Carrying a lower bound's operators from one molecule to another: 8 electrons in 6 orbitals of nitrosyl chloride with its O–N bond stretched to 1.30 Å

Nitrosyl chloride (ClNO, SMILES O=NCl), with its O–N bond stretched from 1.16 to 1.30 Å. Bond lengths in Å: N–Cl 1.79. We keep 8 electrons in 6 delocalized RHF/6-31G* orbitals, named by their main parts, and freeze the other 24. Filled in the mean field: 1 = sp(N) + σ(N–Cl), 2 = π(O–N) + p(Cl), 3 = sp(N) − σ(N–Cl), 4 = π(O–N) − p(Cl). Empty: 5 = π*(O–N), 6 = σ*(N–Cl).

Let a_p and b_p remove an up and a down electron from orbital p, and E_pq = a_p†a_q + b_p†b_q. Then H = Σ h_pq E_pq + ½ Σ (pq|rs) (E_pq E_rs − δ_qr E_ps) is defined by these rounded integrals, with h_pq = h_qp and (pq|rs) = (qp|rs) = (rs|pq). Any others are set to zero. That can drop small repulsion integrals, apart from their mean field, which we add to h. With that and the rounding, this H is only a model of the active space. Energies are in millihartree.
h11 = −4179, h22 = −3229, h33 = −3631, h44 = −2786, h55 = −3219, h66 = −3236, h13 = −12, h16 = −346, h24 = −47, h25 = 495, h36 = 221, h45 = 82
(11|11) = 681, (11|22) = 420, (11|33) = 565, (11|44) = 339, (11|55) = 501, (11|66) = 550, (22|22) = 470, (22|33) = 403, (22|44) = 319, (22|55) = 503, (22|66) = 392, (33|33) = 576, (33|44) = 326, (33|55) = 471, (33|66) = 495, (44|44) = 440, (44|55) = 303, (44|66) = 373, (55|55) = 582, (55|66) = 441, (66|66) = 529
(12|12) = 36, (13|13) = 122, (14|14) = 7, (15|15) = 59, (16|16) = 99, (23|23) = 16, (24|24) = 93, (25|25) = 157, (26|26) = 12, (34|34) = 11, (35|35) = 28, (36|36) = 109, (45|45) = 49, (46|46) = 16, (56|56) = 19
(11|13) = 23, (11|16) = 123, (11|25) = −146, (11|36) = −57, (11|45) = −30, (22|13) = 21, (22|16) = 54, (22|24) = 86, (22|25) = 3, (22|36) = −60, (22|45) = 44, (33|13) = 66, (33|16) = 47, (33|24) = 10, (33|25) = −120, (33|36) = −83, (33|45) = −27, (44|13) = −60, (44|16) = −27, (44|24) = −62, (44|25) = 15, (44|36) = 61, (44|45) = −30, (55|13) = 61, (55|16) = 91, (55|24) = 101, (55|25) = −45, (55|36) = −97, (55|45) = 41, (66|13) = −24, (66|16) = 70, (66|24) = −15, (66|25) = −92, (66|36) = −30, (66|45) = −31
(12|14) = −3, (12|15) = −43, (12|23) = 8, (12|26) = 7, (12|34) = 11, (12|35) = −20, (12|46) = 8, (12|56) = −16, (13|16) = 15, (13|24) = 40, (13|25) = −38, (13|36) = −72, (13|45) = 7, (14|15) = −2, (14|23) = 6, (14|26) = 4, (14|34) = −7, (14|35) = −2, (14|46) = −9, (14|56) = 2, (15|23) = −16, (15|26) = −12, (15|34) = −8, (15|35) = 28, (15|46) = −3, (15|56) = 20, (16|24) = 30, (16|25) = −49, (16|36) = −53, (16|45) = 6, (23|35) = −18, (23|46) = −7, (23|56) = 4, (24|25) = 36, (24|36) = −58, (24|45) = 57, (25|36) = 42, (25|45) = 62, (26|34) = −5, (26|35) = 3, (26|46) = −4, (26|56) = −9, (34|35) = −7, (34|46) = 11, (34|56) = −3, (35|56) = −2, (36|45) = −16, (46|56) = −5

E₀ is the lowest energy of this finite-basis H for 8 electrons with total spin 0. ⟨H⟩ is linear in the moments γ_pq = ⟨E_pq⟩ and Γ(pq|rs) = ⟨E_pq E_rs⟩ − δ_qr γ_ps, the spin-free one- and two-electron reduced density matrices (RDMs). As H is real, we can take the state to be real, with γ_pq = γ_qp and Γ(pq|rs) = Γ(rs|pq) = Γ(qp|sr). Minimizing ⟨H⟩ over all values of the moments that meet a chosen set of necessary conditions is a semidefinite program, and gives a lower bound (the variational 2-RDM method, or bootstrap).

Our operators are the excitations E_pq, the triplet excitations M_pq = √6 b_p†a_q, the singlet pairs S_pq = b_q a_p + b_p a_q, the triplet pairs T_pq = √6 a_q a_p, the hole pairs S† and T†, and c_p = √2 a_p and c†. The square roots only clear fractions. Averaging a state over all directions of its spin leaves γ and Γ unchanged, so we always do so, for trial states too. Then γ and Γ determine the averages of our operators' products. Normal ordering gives
⟨M_pq†M_rs⟩ = 3δ_pr γ_qs − Γ(qp|rs) − 2Γ(qs|rp)
⟨T_pq†T_rs⟩ = Γ(pr|qs) − Γ(ps|qr)
For holes, add 2δ_pq w_rs + 2δ_rs w_pq − δ_ps w_rq − δ_rq w_ps to each Γ(pq|rs), where w = δ − γ.

The N-representability conditions that we impose are:
- Sum rules, two for the number of electrons and one for the total spin: Σ γ_pp = 8, Σ_r Γ(pq|rr) = 7γ_pq and Σ_r Γ(pr|rq) = −2γ_pq.
- Box bounds: 0 ≤ γ_pp ≤ 2, 0 ≤ Γ(pp|qq) ≤ 4, and any other γ is within ±1 and Γ within ±2.
- ⟨A†A⟩ ≥ 0 for each single operator A above.
- The square O†O has ⟨O†O⟩ ≥ 0 for every real combination O of the operators in a chosen basis, so that their moment matrix ⟨A†B⟩ is positive semidefinite. It has a block for each type of operator, and the constant 1 counts as type E. Complete blocks give the P (S, T), Q (S†, T†) and G (E, M) conditions.

This H is small enough to diagonalize, so we do that first. To make a trial state, we take the main kets of the exact lowest state, and optimize and round their amplitudes. This trial state, which we don't normalize, gives an upper bound. In its kets, pq creates the singlet pair a_p†b_q† + a_q†b_p†, and pp creates a_p†b_p†.
ψ = 200|11 22 33 44⟩ − 42|11 33 44 55⟩ − 23|11 22 44 66⟩ + 23|11 24 33 55⟩ − 17|11 22 33 55⟩ − 11|22 33 44 66⟩ − 9|11 25 33 44⟩ − 9|13 22 44 66⟩ − 7|11 25 36 44⟩ + 6|11 44 55 66⟩ + 6|16 25 33 44⟩ − 6|22 33 44 55⟩ + 5|11 22 36 45⟩ − 5|11 22 44 55⟩ + 4|13 22 44 55⟩ + 4|15 26 33 44⟩ − 3|11 22 33 66⟩ − 3|11 22 36 55⟩ + 3|33 44 55 66⟩ + 2|11 22 36 44⟩ + 2|11 22 45 66⟩ − 2|11 24 55 66⟩ − 2|11 26 35 44⟩ + 2|13 44 55 66⟩ + 2|15 22 33 46⟩ + |11 24 36 55⟩ + |13 22 45 66⟩ + |16 22 33 55⟩ − |16 24 33 55⟩ − |24 33 55 66⟩
Its energy is U ≈ −16653.026, and its correlation energy, counted from its first ket, is 88. The orbitals hold 1.98, 1.88, 1.96, 1.96, 0.16 and 0.05 electrons, each rounded separately. By the gap we mean U minus the lower bound, and by a gain or loss a rise or fall of the lower bound. We also solve with complete blocks beforehand, and use that bound and E₀ to judge our progress and decide when to stop.

We start from 21 operators, and add 21 by a quick search that, after each solve, takes the candidate with the highest estimated gain per operator. That gives this basis:
Complete blocks: S†
Block M: M13, M16, M24, M25, M31, M36, M43, M44, M45, M46, M55, M63
Block T†: all but T13†, T16†, T24†, T25†, T36† and T45†
The bound is then −16978.

At each step we look for single operators or small groups that would rule out the current minimizer, and shortlist them, mainly by cheap estimates that use ψ. We try each candidate by solving again, and keep the one that raises the bound most per operator. Those that we show or work through are picked afterwards: the winner, and a sample that favours large gains and violations. Choices are made before rounding, and ties or very near ties are broken arbitrarily. Gains, losses and computed bounds follow from the rounded gaps, so a very small gain or loss shows as zero. Moments, matrix entries, weights and other diagnostics are each rounded from unrounded values, so they can disagree in the last digits, or show as zero when small. Numbers are computed in floating point unless they are called proved. Proved bounds are rounded outwards, and the windows between them come from the printed numbers, as do percentages. By the minimizer we mean the optimal moments, taken near their analytic centre if they aren't unique.

In tables, O combines the new operators, and perhaps some already in the basis, so that its square has a negative average at the minimizer.

Steps 1 to 9, showing only what we keep:
step | gap | add | O | ⟨O†O⟩ | in ψ | gain
1 | 325 | M15 | M15 − M46 | −3.7 | 0.03 | 38
2 | 286.7 | M12 | M12 + M46 | −3.8 | 0.04 | 34.6
3 | 252.1 | M56 | M12 − M56 | −4.0 | 0.15 | 33.5
4 | 218.6 | M26 | M56 + 0.9 M26 | −1.7 | 0.14 | 25.1
5 | 193.5 | M65 | M56 − M65 | −8.8 | 0.61 | 24.1
6 | 169.4 | M23 | M15 + 0.9 M23 | −3.0 | 0.29 | 21.5
7 | 147.9 | M33 | M16 + 0.8 M33 + 0.4 M36 | −0.15 | 0.031 | 13.2
8 | 134.7 | M32 | M32 − M46 | −3.5 | 0.11 | 9.4
9 | 125.3 | M52 | M25 − 0.5 M24 + 0.4 M44 − 0.3 M52 | −0.24 | 0.12 | 6.7

The dual solution is a certificate: it writes ⟨H⟩ as the bound plus nonnegative terms, such as weighted squares. A term's slack is its value in ψ, so the slacks add up to the gap and show where the bound, or ψ, falls short. In a tight certificate, an operator's square can therefore have a large weight only if the operator nearly annihilates ψ. A certificate's split into squares isn't unique, so squares that we quote in different places can come from different splits. If a square averages to −v at the minimizer, forcing it up to zero should raise the bound by about kv²/2, where k is its stiffness. A new operator often gains more than that, since it allows other squares too. One extra solve gives the stiffness of every square: 1/k = gᵀ(∇²Φ)⁻¹g, where g is the gradient of that average with respect to the independent moments, and Φ = −μ Σ log det is the interior-point solver's barrier, summed over the blocks and scalar inequalities, at the central path's point with μ = gap/200.

Step 10. The gap is 118.6. We try 21 candidates, and show 13.
Terms with most slack, taking at most one from each block: the square of T23† + 0.86 T12† + 0.43 T56† + 0.4 T35† + … with weight 47 has 41; the square of S11† + 0.78 S33† + 0.45 S36† + 0.42 S22† + … with weight 62 has 16.
(a) The minimizer has Γ(36|55) = 0.35 (0.01 in ψ; coefficient −194 in ⟨H⟩, counting every term with this moment), Γ(55|66) = 0.43 (0.02 in ψ), γ55 = 0.347, Γ(33|55) = 0.47, Γ(35|53) = −0.13, Γ(35|56) = −0.12 and Γ(56|65) = −0.23. For O = M35 + 0.9 M65,
⟨O†O⟩ = [3γ55 − 2Γ(33|55) − Γ(35|53)] + 0.81[3γ55 − 2Γ(55|66) − Γ(56|65)] − 1.8[Γ(35|56) + 2Γ(36|55)] = 0.23 + 0.33 − 1.04 = −0.48, against 0.35 in ψ.
Adding M35 would give the enlarged matrix the lowest eigenvalue −0.40, whose eigenvector's square has stiffness 34, which suggests a gain of 2.7. It gains 6.7.
(b) The minimizer has γ66 = 0.28 (0.05 in ψ) and Γ(16|33) = −0.31 (−0.01 in ψ; coefficient 94 in ⟨H⟩). For A = T13† and B = T36†,
⟨A†A⟩ = 6 − 3γ11 − 3γ33 + Γ(11|33) − Γ(13|31) = 0
⟨A†B⟩ = 3γ16 + Γ(13|36) − Γ(16|33) = 0.53, ⟨B†B⟩ = 6 − 3γ33 − 3γ66 + Γ(33|66) − Γ(36|63) = 0
So O = A − B has ⟨O†O⟩ = −1.1, against 0.01 in ψ.
Adding T13† and T36† would give eigenvalue −0.53 and stiffness 85, so we expect 12. They gain 11.9, though neither helps alone.
(c) The minimizer has Γ(66|66) = 0.28 (0.04 in ψ) and Γ(46|65) = −0.15 (0.00 in ψ; coefficient −10 in ⟨H⟩). For A = M66, B = M45 and C = M36,
⟨A†A⟩ = 3γ66 − 3Γ(66|66) = 0.00
⟨A†B⟩ = −Γ(45|66) − 2Γ(46|65) = 0.18, ⟨B†B⟩ = 3γ55 − 2Γ(44|55) − Γ(45|54) = 0.11
⟨A†C⟩ = −3Γ(36|66) = 0.28, ⟨B†C⟩ = −2Γ(34|56) − Γ(36|54) = −0.06, ⟨C†C⟩ = 3γ66 − 2Γ(33|66) − Γ(36|63) = 0.47
So O = A − 0.6B − 0.5C has ⟨O†O⟩ = −0.37, against 0.092 in ψ.
Adding M66 would give eigenvalue −0.27 and stiffness 34, so we expect 1.2. It gains 4.8.
Gains from other candidates: E16, E25 and E52 → 15.2; M11 → 0.9; M14 → 1.5; M34 → 0.3; M41 → 1.8; M51 → 4.5; M54 → 0.4; M61 → 2.8; M62 → 4.9; T13†, T36† and T45† → 14.1.
We keep M35, which moves an electron from π*(O–N) to sp(N) − σ(N–Cl) and flips its spin. Since M35 puts an electron into the nearly full sp(N) − σ(N–Cl), it nearly annihilates ψ, and its square averages to only 0.024 there. The new certificate has M35 in the square of M35 + M15 + 0.84 M65 + 0.67 M12 + …, with weight 13, and its cross terms with M35 supply −43 of the coefficient −194 of Γ(36|55) in ⟨H⟩.

Step 11. The gap is 111.9. We try 19 candidates, and show 6.
The off-diagonal moments that lower the minimizer's energy most, relative to ψ, are γ25 = −0.12 (−0.07 in ψ; coefficient 990 in ⟨H⟩), Γ(25|36) = −0.72 (−0.11 in ψ; coefficient 84 in ⟨H⟩), Γ(16|25) = 0.53 (0.07 in ψ; coefficient −98 in ⟨H⟩) and Γ(25|66) = 0.23 (0.00 in ψ; coefficient −184 in ⟨H⟩).
Gains from some candidates: E16, E36 and E52 → 11.1; M22 → 4.3; M34 → 0.2; M53 → 3.8; M66 → 4.0; T24†, T25† and T45† → 9.4.
A larger group can help where its members can't. So when progress is slow, we may also add many of a block's operators at once, and repeatedly drop those that the certificate needs least. Of the groups along the way that are small enough for one step (never over 14) and keep over 15% of the gain that the pruning starts with, we take the one that gains most per operator. Blocks that are hardly violated or lack fewer than four operators are left out. A dash means that the operators added gain too little to be worth pruning, or that pruning left no such group.
block | lowest eigenvalue if complete | missing operators | gain from all | group left by pruning | its gain | per operator
E | −0.84 | 37 | 102.9 | E25, E36, E44, E52, E61, E63 | 42.1 | 7.0
M | −0.31 | 14 | 20.1 | M22, M51, M53 | 11.8 | 3.9
S | −0.015 | 21 | 0.1 | – | – | –
T | −0.24 | 15 | 2.8 | – | – | –
T† | −0.72 | 6 | 18.2 | T13†, T36† | 7.2 | 3.6
We keep E25, E36, E44, E52, E61 and E63.

Steps 12 to 20, showing only what we keep:
step | gap | add | O | ⟨O†O⟩ | in ψ | gain
12 | 69.8 | E16 | E16 − 0.6 E25 − 0.3 E52 + 0.2 E61 | −0.20 | 0.087 | 13.2
13 | 56.6 | E33 | E16 − 0.8 E44 + 0.7 E33 | −0.17 | 0.11 | 14.0
14 | 42.6 | M66 | M66 − 0.6 M36 | −0.19 | 0.056 | 6.1
15 | 36.5 | E54 | E36 − 0.6 E25 − 0.3 E54 | −0.18 | 0.092 | 6.9
16 | 29.62 | M54 | M45 + 0.7 M25 − 0.3 M52 − 0.2 M54 | −0.11 | 0.028 | 2.87
17 | 26.75 | E22, E45, E55, E66 | E66 − 0.9 E55 − 0.7 E22 + 0.7 E33 + 0.7 E36 − 0.6 E45 | −0.21 | 0.13 | 8.59
18 | 18.16 | E13 | E13 − 0.9 E66 + 0.6 E55 + 0.5 E22 − 0.5 E33 | −0.056 | 0.038 | 3.65
19 | 14.51 | E24 | E36 − 0.3 E24 + 0.12 E63 − 0.1 E55 + 0.09 E52 − 0.06 E54 | −0.0024 | 0.020 | 1.98
20 | 12.53 | 1 | E55 + 0.9 E13 + 0.9 E22 + 0.77 E44 − 0.5 E66 − 3.3 | −0.025 | 0.019 | 1.85

With 28 operators added, the gap is 10.68. We stop here to keep the program small. The gap misses our target of 9.47 by a factor of about 1.13, so we loosen our target for the next molecule by that factor. We try removing each operator in turn, and drop E66, M24, M36, M44 and M55, which add little. The gap is then 11.48.

The sum-of-squares certificate for the conditions that we chose, rounded to rational numbers and verified in exact arithmetic, proves E₀ ≥ −16664.51. These are some of its main squares:
weight | operator | slack
155 | E36 − 0.78 E16 − 0.44 E13 + 0.79 + … | 1.2
131 | E25 + 0.38 E22 + 0.32 E55 − 1.34 + … | 0.5
103 | E55 + 0.99 E22 + 0.73 E44 − 3.88 + … | 0.7
29 | M25 − 0.5 M13 + 0.46 M66 − 0.44 M31 + … | 0.5
Since E36 puts an electron into the nearly full sp(N) − σ(N–Cl), it nearly annihilates ψ, and its square averages to only 0.042 there.
The sum E22 + E44 + E55 counts the electrons in π(O–N) + p(Cl), π(O–N) − p(Cl) and π*(O–N) together, and that number fluctuates much less than its parts: its variance is 0.0091 in ψ, against 0.28 for E55 alone.

With the trial state, we have proved −16664.51 ≤ E₀ ≤ −16653.02, a window of 11.49, or 13% of ψ's correlation energy. Our earlier diagonalization gave E₀ ≈ −16653.80, so the lower bound is off by 10.71 and the upper by 0.78.

The next molecule: Ozone (O₃, SMILES O=[O+][O-], with its heavy atoms numbered from the left), with its O2–O3 bond stretched from 1.24 to 1.40 Å. Bond lengths in Å: O1–O2 1.24. We keep 8 electrons in 6 delocalized RHF/cc-pVDZ orbitals, named by their main parts, and freeze the other 16. Filled in the mean field: 1 = s(O1) − σ(O2–O3), 2 = π(O1–O2) + p(O3), 3 = s(O1) + σ(O2–O3), 4 = π(O1–O2) − p(O3). Empty: 5 = π*(O1–O2–O3), 6 = σ*(O2–O3). We choose molecules whose active orbitals, when localized, have the same pattern of σ and π bonds, if any. We number each one's orbitals to match the last as well as we can, by their integrals and mean-field density, and carry each operator over by those numbers. H now has these integrals:
h11 = −4463, h22 = −3919, h33 = −4268, h44 = −3323, h55 = −3627, h66 = −3379, h13 = 191, h16 = 206, h24 = −138, h25 = 160, h36 = −119, h45 = −188
(11|11) = 648, (11|22) = 529, (11|33) = 528, (11|44) = 434, (11|55) = 523, (11|66) = 570, (22|22) = 554, (22|33) = 469, (22|44) = 391, (22|55) = 536, (22|66) = 454, (33|33) = 631, (33|44) = 391, (33|55) = 513, (33|66) = 385, (44|44) = 554, (44|55) = 422, (44|66) = 544, (55|55) = 550, (55|66) = 454, (66|66) = 732
(12|12) = 39, (13|13) = 226, (14|14) = 21, (15|15) = 41, (16|16) = 135, (23|23) = 39, (24|24) = 94, (25|25) = 164, (26|26) = 15, (34|34) = 30, (35|35) = 52, (36|36) = 60, (45|45) = 140, (46|46) = 25, (56|56) = 18
(11|13) = −107, (11|16) = −88, (11|24) = 3, (11|25) = −72, (11|36) = 51, (11|45) = 16, (22|13) = −47, (22|16) = −89, (22|24) = 40, (22|25) = −90, (22|36) = 55, (22|45) = 45, (33|13) = 115, (33|16) = −42, (33|24) = 92, (33|25) = 57, (33|36) = 43, (33|45) = 120, (44|13) = −48, (44|16) = 73, (44|24) = −68, (44|25) = 47, (44|36) = −53, (44|45) = −88, (55|16) = −65, (55|24) = 49, (55|25) = −39, (55|36) = 44, (55|45) = 57, (66|13) = −191, (66|16) = 37, (66|24) = −104, (66|25) = −64, (66|36) = −40, (66|45) = −127
(12|15) = −9, (12|23) = −3, (12|26) = −13, (12|34) = 20, (12|35) = 29, (12|46) = −7, (12|56) = 20, (13|16) = 32, (13|24) = 98, (13|25) = 125, (13|45) = 114, (14|15) = 17, (14|23) = 24, (14|26) = −3, (14|34) = 11, (14|35) = 22, (14|46) = 13, (14|56) = −9, (15|23) = 36, (15|26) = 15, (15|34) = 23, (15|35) = 21, (15|46) = −4, (15|56) = −12, (16|24) = −43, (16|25) = 82, (16|36) = −85, (16|45) = −56, (23|26) = 7, (23|34) = 23, (23|35) = 30, (23|46) = 5, (23|56) = −12, (24|25) = 32, (24|36) = 36, (24|45) = 112, (25|36) = −45, (25|45) = 37, (26|34) = 2, (26|35) = −8, (26|46) = −9, (26|56) = −6, (34|35) = 35, (34|46) = −9, (34|56) = 6, (35|46) = 4, (35|56) = 6, (36|45) = 48, (46|56) = −12

As before, we first diagonalize H, solve with complete blocks, and make a trial state:
ψ = 200|11 22 33 44⟩ − 66|11 22 33 55⟩ − 25|11 33 44 55⟩ + 22|11 22 33 45⟩ + 21|11 24 33 55⟩ − 17|11 25 33 44⟩ − 12|22 33 44 66⟩ + 11|16 22 33 45⟩ − 11|16 22 33 55⟩ + 8|16 22 33 44⟩ − 8|16 25 33 44⟩ − 7|11 22 36 45⟩ + 7|11 22 36 55⟩ − 7|13 22 44 66⟩ − 6|11 22 36 44⟩ + 6|11 25 36 44⟩ − 5|11 22 44 66⟩ + 5|22 33 55 66⟩ − 4|11 22 33 66⟩ − 4|11 22 44 55⟩ + 4|16 33 44 55⟩ + 3|12 33 44 56⟩ + 3|13 22 55 66⟩ + 3|15 22 33 46⟩ − 2|11 24 33 66⟩ − 2|11 36 44 55⟩ − 2|22 33 45 66⟩ + 2|25 33 44 66⟩ − |13 22 45 66⟩ + |13 25 44 66⟩
Its energy is U ≈ −19617.196, and its correlation energy, counted from its first ket, is 128. The orbitals hold 1.97, 1.93, 1.99, 1.76, 0.31 and 0.05 electrons, each rounded separately.

With the same 65 operators, the bound is −19659.0 and the gap is 41.8. This is what removing some of them would lose, for the last H and for this one:
operator | loss before | loss now
E55 | 15.36 | 103.5
M13 | 1.24 | 0.4
M56 | 17.73 | 15.5
S12† | 217.3 | 558
S22† | 309 | 333
S26† | 3.67 | 4.9
T12† | 150.4 | 412
T23† | 17.17 | 37.5

Step 1. The gap is 41.8. We try 26 candidates, and show 6.
Slack in each block or other part of the certificate, leaving out any that rounds to zero: single operators 0.5, E 13.4, M 8.6, S† 15.5, T† 3.8.
Terms with most slack: the square of E16 − 0.85 E22 − 0.83 E36 + 2.99 + … with weight 137 has 11; the square of S11† + 0.56 S33† − 0.54 S25† − 0.53 S13† + … with weight 67 has 5.
Off the diagonal, the energy is lowered most by Γ(33|45) = 0.13 (0.26 in ψ; coefficient 240 in ⟨H⟩), Γ(13|66) = 0.09 (0.03 in ψ; coefficient −382 in ⟨H⟩), Γ(45|66) = 0.09 (0.00 in ψ; coefficient −254 in ⟨H⟩) and Γ(16|22) = 0.33 (0.21 in ψ; coefficient −178 in ⟨H⟩).
add | lowest eigenvector of the enlarged matrix | eigenvalue −v | eigenvector's square in ψ | k | kv²/2 | gain
E11 | 0.5 E11 + 0.4 E36 − 0.4 E16 + 0.4 E45 + … | −0.082 | 0.029 | 1200 | 4.0 | 15.4
E66 | 0.6 E66 − 0.4 E45 − 0.4 E24 − 0.3 E36 + … | −0.11 | 0.033 | 1300 | 7.9 | 15.4
M11 | 0.6 M11 + 0.6 M66 + 0.4 M16 + 0.2 M33 + … | −0.15 | 0.011 | 620 | 7.0 | 9.5
M53 | 0.6 M23 + 0.6 M15 + 0.4 M12 − 0.1 M53 + … | −0.058 | 0.070 | 340 | 0.6 | 0.6
T13†, T16†, T24† | 0.7 T24† − 0.6 T13† − 0.4 T16† | −1.0 | <0.01 | 23 | 12 | 7.9
T13†, T24† | 0.7 T13† − 0.7 T24† | −0.79 | 0 | 11 | 3.4 | 2.1
We keep E11, which counts the electrons in s(O1) − σ(O2–O3). The new certificate has E11 in the square of E55 + 0.88 E22 + 0.57 E11 − 5.33 + …, with weight 180.

Step 2. The gap is 26.36. We try 24 candidates.
Terms with most slack: the square of E16 − 0.79 E36 − 0.79 E22 + 4.11 + … with weight 193 has 5; the square of S11† − 0.75 S25† + 0.74 S22† + 0.65 S44† + … with weight 42 has 3.5; the square of M12 − 0.55 M46 + 0.45 M56 − 0.44 M15 + … with weight 10 has 3.0.
Off the diagonal, the energy is lowered most by Γ(14|32) = −0.26 (0.00 in ψ; coefficient 48 in ⟨H⟩), Γ(15|32) = −0.16 (0.00 in ψ; coefficient 72 in ⟨H⟩) and Γ(16|22) = 0.28 (0.21 in ψ; coefficient −178 in ⟨H⟩).
As a check, we then solve for each operator not yet in block E, with these gains: E12 → 0.00; E14 → 0.00; E15 → 0.00; E21 → 0.00; E23 → 0.00; E26 → 0.00; E31 → 2.31; E32 → 0.00; E34 → 0.00; E35 → 0.00; E41 → 0.00; E42 → 4.72; E43 → 0.00; E46 → 0.00; E51 → 0.00; E53 → 0.00; E56 → 0.00; E62 → 0.00; E64 → 0.00; E65 → 0.00; E66 → 0.00.
And for each not yet in block M: M11 → 2.62; M14 → 2.66; M21 → 0.89; M22 → 0.01; M24 → 0.17; M34 → 0.18; M36 → 2.18; M41 → 0.82; M42 → 0.39; M44 → 1.06; M51 → 0.45; M53 → 0.53; M55 → 1.58; M61 → 0.70; M62 → 0.91; M64 → 0.15.
The best of these is also the best of our candidates. We keep E42, which moves an electron from π(O1–O2) + p(O3) to π(O1–O2) − p(O3).

Step 3. The gap is 21.64. We try 22 candidates, and show 7.
Slack by part: single operators 1.1, E 5.4, M 5.5, S† 8.7, T† 0.9.
add | eigenvector | −v | in ψ | k | kv²/2 | gain
E21, E34, E35 | 0.7 E21 − 0.7 E34 − 0.4 E35 | −0.26 | 0.034 | 100 | 3.4 | 2.83
M14 | 0.7 M14 + 0.4 M23 − 0.4 M56 + 0.3 M26 + … | −0.25 | 0.080 | 72 | 2.3 | 2.44
M41 | 0.8 M32 + 0.3 M41 + 0.3 M12 − 0.2 M56 + … | −0.081 | 0.076 | 200 | 0.66 | 0.73
M44 | 0.6 M44 − 0.5 M25 − 0.4 M66 + 0.3 M45 + … | −0.051 | 0.023 | 310 | 0.40 | 0.87
M53 | 0.6 M23 + 0.5 M15 + 0.5 M12 − 0.1 M53 + … | −0.042 | 0.051 | 630 | 0.56 | 0.57
M62 | 0.6 M12 − 0.5 M15 − 0.4 M46 + 0.08 M62 + … | −0.030 | 0.11 | 950 | 0.43 | 0.51
T13†, T25† | 0.7 T13† − 0.7 T25† | −0.28 | 0.001 | 82 | 3.2 | 1.50
We keep M14, which moves an electron from π(O1–O2) − p(O3) to s(O1) − σ(O2–O3) and flips its spin.

With 3 operators added, the gap is 19.20. We stop here, because the gap meets our loosened target of 19.56, though it misses the original one of 17.35. Complete blocks would leave 8.05. We try removing each operator in turn, and drop M12, M13 and M63, which add little. The gap is then 19.47.

The sum-of-squares certificate for the conditions that we chose, rounded to rational numbers and verified in exact arithmetic, proves E₀ ≥ −19636.67. These are some of its main squares:
weight | operator | slack
253 | E16 − 0.74 E36 − 0.39 E22 + 1.97 + … | 3.0
165 | E55 + 0.77 E22 + 0.68 E44 − 4.77 + … | 1.7
67 | E25 + 0.26 E36 + 0.2 E45 + 0.16 E54 + … | 0.3
24 | M66 + 0.83 M33 − 0.76 M31 + 0.62 M25 + … | 0.8
The sum E44 + E55 counts the electrons in π(O1–O2) − p(O3) and π*(O1–O2–O3) together, and that number fluctuates much less than its parts: its variance is 0.092 in ψ, against 0.47 for E55 alone.

With the trial state, we have proved −19636.67 ≤ E₀ ≤ −19617.19, a window of 19.48, or 15% of ψ's correlation energy. Our earlier diagonalization gave E₀ ≈ −19619.62, so the lower bound is off by 17.05 and the upper by 2.43.

Here is a summary, with the gap that each H has if we give it the final basis, or complete blocks:
molecule | gap at first | added | dropped | kept | gap then | with the final basis | with complete blocks
1 | 325 | 28 | 5 | 65 | 11.48 | 12.82 | 4.39
2 | 41.8 | 3 | 3 | 65 | 19.47 | 19.47 | 8.05